A one-dimensional cluster A₃B₂ with contact forces

The real line holds three bosons A of mass 1 and two bosons B of mass 4. H = Σpᵢ²/2mᵢ + Σgᵢⱼδ(xᵢ − xⱼ) over ten pairs (ħ = 1), where g(AA) = −3, g(AB) = −3 and g(BB) = −4. Is A₃B₂ stable, and where is the bottom E of its spectrum?

Decimal bounds, including those on the margin of stability, are rounded outwards (lower ones down, upper ones up). Percentages come from the printed bounds.

A pair of reduced mass μ has the cusp exp(−κ|x|), with κ = −μg: κ(AA) = 3 × 1/2 = 3/2, κ(AB) = 3 × 4/5 = 12/5 and κ(BB) = 4 × 2 = 8. So A₂ is bound at −½ × 3/2 × 3 = −9/4, AB is bound at −½ × 12/5 × 3 = −18/5 and B₂ is bound at −½ × 8 × 4 = −16.

Hall–Post: the internal kinetic energy is the sum of the pairs' relative ones with weights (mᵢ + mⱼ)/11, and each weight divides that pair's energy. That gives E ≥ −3 × (9/4)/(2/11) − 6 × (18/5)/(5/11) − 16/(8/11) = −21329/200 = −106.6450.

Barta: E is at least the least Hψ/ψ of any positive ψ. The product ψ of the ten cusps cancels every δ, and decays in each gap at the rate a = Σκ of the pairs spanning it. With vᵢ = −∂ᵢ ln ψ/mᵢ, the six orderings up to reflection have
ordering | a | v | Hψ/ψ = −Σ½mv² | probability, rounded to sum to 1
AAABB | 39/5, 63/5, 72/5, 76/5 | −39/5, −24/5, −9/5, −1/5, 19/5 | −1521/50 − 288/25 − 81/50 − 2/25 − 722/25 = −1813/25 | 0.2195
AABAB | 39/5, 63/5, 91/5, 76/5 | −39/5, −24/5, −7/5, 3, 19/5 | −1521/50 − 288/25 − 98/25 − 9/2 − 722/25 = −1981/25 | 0.1737
AABBA | 39/5, 63/5, 91/5, 39/5 | −39/5, −24/5, −7/5, 13/5, 39/5 | −1521/50 − 288/25 − 98/25 − 338/25 − 1521/50 = −449/5 | 0.3385
ABAAB | 39/5, 91/5, 91/5, 76/5 | −39/5, −13/5, 0, 3, 19/5 | −1521/50 − 338/25 − 9/2 − 722/25 = −1933/25 | 0.1202
ABABA | 39/5, 91/5, 91/5, 39/5 | −39/5, −13/5, 0, 13/5, 39/5 | −1521/50 − 338/25 − 338/25 − 1521/50 = −2197/25 | 0.1172
BAAAB | 76/5, 91/5, 91/5, 76/5 | −19/5, −3, 0, 3, 19/5 | −722/25 − 9/2 − 9/2 − 722/25 = −1669/25 | 0.0309
The least value, in AABBA, proves E ≥ −449/5 = −89.8000. The probabilities go as 1/Πa, halved for ABABA and BAAAB with no separate mirror image, and averaging with their unrounded values gives E ≤ −81.7355.

The v need not be a gradient. Squaring ∂ᵢ + mᵢvᵢ proves E ≥ −max Σ½mv² whenever the separation speeds of two neighbours, before and after their exchange, add up to at least −2g: 6 for AA, 6 for AB and 8 for BB. The optimum rounds to this, with v reversed and negated in mirror images.
ordering | v | Σ½mv²
AAABB | −8.27, −5.27, −2.27, −0.03, 3.97 | 82.18295
AABAB | −7.9, −4.9, −1.39, 2.37, 4.01 | 82.04285
AABBA | −7.63, −4.63, −1.35, 2.65, 7.01 | 82.08695
ABAAB | −7.54, −2.82, −0.33, 2.67, 4.13 | 82.0633
ABABA | −7.26, −2.72, 0, 2.72, 7.26 | 82.3012
BAAAB | −4.28, −3, 0, 3, 4.28 | 82.2736
In AABBA, for instance, AA has 2 × 3 = 6, AB has 3.28 + 2.72 = 6 with ABABA, BB has 2 × 4 = 8 and BA has 4.36 + 1.64 = 6 with AABAB. Hence E ≥ −82.3012.

For an upper bound, let the rate in a gap depend freely on the two groups that it separates: a = 7.6 for A–A₂B₂, 15.8 for B–A₃B, 12.5 for A₂–AB₂, 18.3 for AB–A₂B and 15 for B₂–A₃.
ordering | probability | v | Σ½mv² | contacts Σga
AAABB | 0.2083 | −7.6, −4.9, −2.5, −0.2, 3.95 | 75.30 | −22.8 − 37.5 − 45 − 63.2 = −168.5
AABAB | 0.1708 | −7.6, −4.9, −1.45, 2.5, 3.95 | 79.42 | −22.8 − 37.5 − 54.9 − 47.4 = −162.6
AABBA | 0.3550 | −7.6, −4.9, −1.45, 2.675, 7.6 | 88.28 | −22.8 − 37.5 − 73.2 − 22.8 = −156.3
ABAAB | 0.1166 | −7.6, −2.675, 0, 2.5, 3.95 | 77.52 | −22.8 − 54.9 − 54.9 − 47.4 = −180
ABABA | 0.1212 | −7.6, −2.675, 0, 2.675, 7.6 | 86.38 | −22.8 − 54.9 − 54.9 − 22.8 = −155.4
BAAAB | 0.0281 | −3.95, −2.5, 0, 2.5, 3.95 | 68.66 | −47.4 − 54.9 − 54.9 − 47.4 = −204.6
The unrounded entries give E ≤ −81.9001, and sums of 3, 8 and 24 such functions, with identical particles told apart and then symmetrized, give −81.9527, −81.9850 and −82.0019 (3.4 s).

Against E ≤ −82.0019, relative gaps are 30% for Hall–Post, 9.5% for Barta and 0.15% for the unrounded v, whose bound is −82.1274 (10 ms). Uncertified, the optimum's multipliers (and the trial state) give probability 0.378 (0.365) to AABBA, 0.192 (0.200) to AAABB and 0.165 (0.167) to AABAB, the trial state's three likeliest orderings, while ⟨δ⟩ is 3.84 (3.81) for AA, 5.04 (5.04) for AB and 9.72 (9.76) for BB.

The same bound on the fragments gives thresholds of at least −49.9141 for A + A₂B₂, at least −30.8562 for A₂ + AB₂, at least −29.3324 for B + A₃B, −25 for B₂ + A₃ and at least −16.2308 for AB + A₂B. So A₃B₂ is stable, by at least 32.0878, or about 39% of |E|.